Effective mass along ∇x from the ground state's density, in an oblique lattice with plane group p1

In the infinite continuum, H = −∇² + (∇²√ρ)/√ρ has ground state √ρ, where

ρ = 1 + 0.5 C₁ − 0.15 C₂ − 0.35 C₃
C₁ = cos x
C₂ = sin y
C₃ = cos(x + y)

The coordinates are the phases of the reciprocal basis vectors, in which ∇² = ∂x² + 0.5∂x∂y + 1.5∂y². For small k along ∇x the lowest band is φ|k|². Bound φ = m/m*, which is also a mean-field condensate's superfluid fraction at this density.

Bounds are rounded outwards (lower ones down, upper ones up). Percentages come from the printed numbers.

For periodic u, the state √ρ exp(iκ(x + u)) has energy κ²J, where J = ⟨ρ|∇(x + u)|²⟩ is a mean over the cell. The best u is exact to order κ², so φ = min J. Subdividing the cell proves 0.1 ≤ ρ ≤ 1.9, so φ ≥ 0.1. By Cauchy–Schwarz, any conserved current also gives a lower bound. A uniform one gives φ ≥ 1/⟨1/ρ⟩ ≥ 0.69. At fixed x, ρ averages to 1 + 0.5 cos x, so the best u(x) gives the harmonic mean of that, φ ≤ 0.87.

Any u has a residual r = ∇·ρ∇(x + u), and correcting it would lower J by exactly ⟨r (−∇·ρ∇)⁻¹ r⟩. Replacing ρ there by its extremes puts the minimum between J − R/0.1 and J − R/1.9, where R = ⟨r (−∇²)⁻¹ r⟩. These twelve waves are needed, with −∇²f = tf:

wave | t | mean square
f₁ = sin x | 1 | 1/2
f₂ = cos y | 1.5 | 1/2
f₃ = sin(x + y) | 3 | 1/2
f₄ = cos x | 1 | 1/2
f₅ = sin y | 1.5 | 1/2
f₆ = cos(x − y) | 2 | 1/2
f₇ = cos(x + y) | 3 | 1/2
f₈ = sin 2x | 4 | 1/2
f₉ = sin 2y | 6 | 1/2
f₁₀ = sin(2x + y) | 6.5 | 1/2
f₁₁ = cos(x + 2y) | 8 | 1/2
f₁₂ = sin(2x + 2y) | 12 | 1/2

∇x·∇C₁ = −f₁, ∇x·∇C₂ = 0.25 f₂ and ∇x·∇C₃ = −1.25 f₃. So u = 0 has r = −0.5 f₁ − 0.0375 f₂ + 0.4375 f₃ and R = 0.5²×(1/2)/1 + 0.0375²×(1/2)/1.5 + 0.4375²×(1/2)/3 ≈ 0.1574, giving −0.58 ≤ φ ≤ 0.92, which gains nothing from below. Next vary u in f₁, f₂ and f₃.

−∇·(C₁∇f₁) = f₈
−∇·(C₂∇f₁) = (3/8) f₆ − (5/8) f₇
−∇·(C₃∇f₁) = (1/8) f₅ + (9/8) f₁₀
−∇·(C₁∇f₂) = (5/8) f₆ + (7/8) f₇
−∇·(C₂∇f₂) = (3/2) f₉
−∇·(C₃∇f₂) = −(1/8) f₄ + (13/8) f₁₁
−∇·(C₁∇f₃) = (7/8) f₅ + (17/8) f₁₀
−∇·(C₂∇f₃) = (5/8) f₄ − (19/8) f₁₁
−∇·(C₃∇f₃) = 3 f₁₂

With coefficients c₁, c₂ and c₃, J = 1 + 0.5 c₁ + 0.0375 c₂ − 0.4375 c₃ + 0.5 c₁² + 0.75 c₂² + 1.5 c₃². Near its minimum, u = −0.5 f₁ − 0.02 f₂ + 0.15 f₃ has J ≈ 0.843 and
r = −0.0075 f₂ − 0.0125 f₃ + 0.0149375 f₄ − 0.0875 f₅ − 0.021875 f₆ + 0.055625 f₇ + 0.25 f₈ − 0.0045 f₉ − 0.35625 f₁₀ − 0.0648125 f₁₁ + 0.1575 f₁₂.
Then R ≈ 0.0222 (its largest parts being 44% from f₁₀, 35% from f₈ and 11% from f₅), so 0.62 ≤ φ ≤ 0.84. The best u has the symmetry of ∇x·∇ρ, and all such waves up to a cutoff give:

symmetrized waves in u | J ≤ | φ ≥ | φ ≤ | width/(1 − φ) | time
8 with t ≤ 3 | 0.84 | 0.64 | 0.83 | 99% | 0.8 ms
22 with t ≤ 8 | 0.818 | 0.766 | 0.816 | 26% | 0.8 ms
50 with t ≤ 18 | 0.811 | 0.799 | 0.811 | 6.3% | 1 ms
112 with t ≤ 41 | 0.8087 | 0.8069 | 0.8086 | 0.89% | 2 ms
256 with t ≤ 96 | 0.808329 | 0.808232 | 0.808324 | 0.048% | 5 ms
414 with t ≤ 156 | 0.808310 | 0.808298 | 0.808310 | 0.0063% | 8 ms

So 1.237149 ≤ m*/m ≤ 1.237168. Second order in ρ − 1 gives 1 − 0.1574, which is provably too high, by about 18% of 1 − φ. Along ∇y, φ lies in [0.926, 0.927], so that direction is lighter.

Changing the modulation gives:

ρ | second order | certified φ
1 + 0.25 C₁ − 0.075 C₂ − 0.175 C₃ | 0.961 | [0.959, 0.960]
1 − 0.15 C₂ − 0.35 C₃ | 0.968 | [0.966, 0.967]
1 + 0.5 C₁ − 0.35 C₃ | 0.843 | [0.812, 0.813]
1 + 0.5 C₁ − 0.15 C₂ | 0.875 | [0.864, 0.865]